Cutting a C₁₃H₁₃ cation with one hexagon into fragments: lower bounds in the Hubbard model

The neutral parent is C₁₃H₁₃, with the SMILES [CH2]C=CC1=CC(=C)C(=C)C=C1C=C. Its 13 carbons, numbered in that order, have one π orbital each, and the 13 bonds are 1–2–…–7, 8–9, 10–11–12–13, 4–11, 6–8 and 8–10. The Hamiltonian is H = −t Σ hᵢⱼ + U Σ nᵢ↑nᵢ↓, where hᵢⱼ = Σσ (c†ᵢσ cⱼσ + h.c.) hops along a bond. Here t = 1 and U = 12, so energies are in units of t.

We bound E₀, the lowest energy of this finite lattice model with 12 π electrons, using interacting pieces of at most six atoms.

Bounds are rounded outwards (lower ones down, upper ones up, after a tiny safety margin that can shift even round values). Gaps and percentages come from the printed numbers.

From above, the best determinant found, with Sᶻ = 1, gives −3.301 and a matrix-product state of bond dimension 200 gives E₀ ≤ −4.749, with a hopping energy of −7.08. For a lower bound, put xᵢ = nᵢ − 1 and qᵢ = xᵢ²/2. Since Σxᵢ = −1, the on-site terms equal 12Σqᵢ − 6, and any multiple μ(Σxᵢ + 1) can be subtracted. If H is cut into pieces, E₀ is at least the sum of their lowest eigenvalues, each taken over all electron numbers N and spins S (Anderson's bound).

Start with the bonds. Each term is shared equally among those of the 13 pieces that contain it. Here μ = −5.4, which leaves a constant of −0.6. Like pieces share a row.

piece | how many | N, S | energy ≥
−h₁₂ + 12q₁ + 6q₂ + 5.4x₁ + 2.7x₂ | 2 | 1, 1/2 | −0.562
−h₂₃ + 6(q₂ + q₃) + 2.7(x₂ + x₃) | 1 | 1, 1/2 | −0.701
−h₃₄ + 6q₃ + 4q₄ + 2.7x₃ + 1.8x₄ | 6 | 1, 1/2 | −0.752
−h₄,₁₁ + 4(q₄ + q₁₁) + 1.8(x₄ + x₁₁) | 2 | 2, 0 | −0.829
−h₆₇ + 4q₆ + 12q₇ + 1.8x₆ + 5.4x₇ | 2 | 1, 1/2 | −0.620

So E₀ ≥ −0.6 − 2×0.562 − 0.701 − 6×0.752 − 2×0.829 − 2×0.620 = −9.835. The pieces' ground states disagree: ⟨q₆⟩ is 0.073 in {6, 8} but 0.299 in {6, 7} (the trial state has 0.078). Moving a little of a term to the piece where it contributes the higher energy raises the sum.

The next table tunes the shares, then adds a free-electron piece that spans the whole graph (its minimum is −Σ|one-electron levels|), and then lets overlapping pieces trade terms Sᵢ·Sⱼ, xᵢxⱼ and longer hops that cancel in the sum. Each entry has its own tuned μ. A piece that lies inside a larger one is dropped. A linking piece is a bond that those rings miss, with its neighbours if that makes at most six.

pieces | how many | atoms in each | equal | tuned | free piece | trades | gap/hopping energy | seconds
bonds | 13 | 2 | −9.368 | −9.319 | −9.205 | −9.205 | 63% | 2.7
stars (an atom and its neighbours) | 9 | 3–4 | −6.428 | −5.637 | −5.637 | −5.627 | 12% | 4.4
connected triples | 17 | 3 | −7.041 | −6.419 | −6.419 | −6.405 | 23% | 4.9
hexagons with linking pieces | 6 | 4–6 | −6.157 | −5.393 | −5.393 | −5.290 | 7.6% | 9.7
connected sets of four | 25 | 4 | −6.824 | −5.549 | −5.549 | −5.473 | 10% | 29
bonds with all their neighbours | 9 | 4–6 | −6.145 | −5.261 | −5.261 | −5.199 | 6.4% | 26

For the bonds with all their neighbours, the three steps remove 63%, 0% and 4% of the equal shares' gap.

Here is a whole certificate on the bonds with all their neighbours, with the shares from the column “tuned” rounded. Here μ = −4.32, which leaves a constant of −1.68. A piece's slack is its mean in the trial state less its bound.

piece | copies | N, S | energy ≥ | slack
−(h₁₂ + h₂₃) − 0.29h₃₄ + 12(q₁ + q₂) + 7.87q₃ + 1.4q₄ + 4.32(x₁ + x₂) + 3.02x₃ + 0.62x₄ | 1 | 3, 1/2 | −0.622 | 0.067
0.01(q₃ + q₄ + q₅) | 1 | 3, 1/2 or 3, 3/2 | −0.001 | 0.003
−0.2h₃₄ − 0.31h₄₅ − 0.14h₄,₁₁ − 0.12h₅₆ + 1.15q₃ + 2.56q₄ + 2.53q₅ + 0.55q₆ + 0.52q₁₁ + 0.36x₃ + 0.91x₄ + 0.89x₅ + 0.21x₆ + 0.17x₁₁ | 1 | 4, 1 | −0.241 | 0.059
−0.51h₃₄ − 0.57h₄₅ − 0.65h₄,₁₁ − 0.38h₁₀,₁₁ − 0.23h₁₁,₁₂ + 2.97q₃ + 6.67q₄ + 3.47q₅ + 2.24q₁₀ + 4.99q₁₁ + 1.14q₁₂ + 0.94x₃ + 2.34x₄ + 1.25x₅ + 0.79x₁₀ + 1.75x₁₁ + 0.3x₁₂ | 1 | 5, 1/2 | −0.695 | 0.143
−0.12h₄₅ − 0.28h₅₆ − 0.25h₆₇ − 0.1h₆₈ + 0.56q₄ + 2.37q₅ + 2.6q₆ + 3.03q₇ + 0.35q₈ + 0.22x₄ + 0.85x₅ + 0.96x₆ + 1.09x₇ + 0.11x₈ | 1 | 4, 1 | −0.211 | 0.035
0.02q₁₀ + 0.01q₁₁ + 0.01x₁₀ | 1 | tie, 1 to 2 electrons | −0.001 | 0.002
−0.21h₄,₁₁ − 0.41h₁₀,₁₁ − 0.77h₁₁,₁₂ − h₁₂,₁₃ + 0.8q₄ + 2.65q₁₀ + 5.39q₁₁ + 10.86q₁₂ + 12q₁₃ + 0.23x₄ + 0.96x₁₀ + 1.97x₁₁ + 4.02x₁₂ + 4.32x₁₃ | 1 | 4, 0 | −0.667 | 0.068
−0.6h₅₆ − 0.75(h₆₇ + h₆₈) − 0.66h₈₉ − 0.57h₈,₁₀ + 3.62q₅ + 8.37q₆ + 8.97q₇ + 7.83q₈ + 7.91q₉ + 3.35q₁₀ + 1.33x₅ + 3.01x₆ + 3.23x₇ + 2.81x₈ + 2.85x₉ + 1.21x₁₀ | 1 | 6, 0 | −0.841 | 0.097
−0.15h₆₈ − 0.34h₈₉ − 0.43h₈,₁₀ − 0.21h₁₀,₁₁ + 0.48q₆ + 3.82q₈ + 4.09q₉ + 3.74q₁₀ + 1.09q₁₁ + 0.14x₆ + 1.4x₈ + 1.47x₉ + 1.35x₁₀ + 0.43x₁₁ | 1 | 4, 1 | −0.321 | 0.056

So E₀ ≥ −1.68 − 0.622 − 0.001 − 0.241 − 0.695 − 0.211 − 0.001 − 0.667 − 0.841 − 0.321 = −5.280. The slacks add up to 0.530, which is this certificate's gap up to rounding, and 27% of that lies in the piece on {3, 4, 5, 10, 11, 12}. The best entry in the table of all the cuts gives −5.199 ≤ E₀ ≤ −4.749.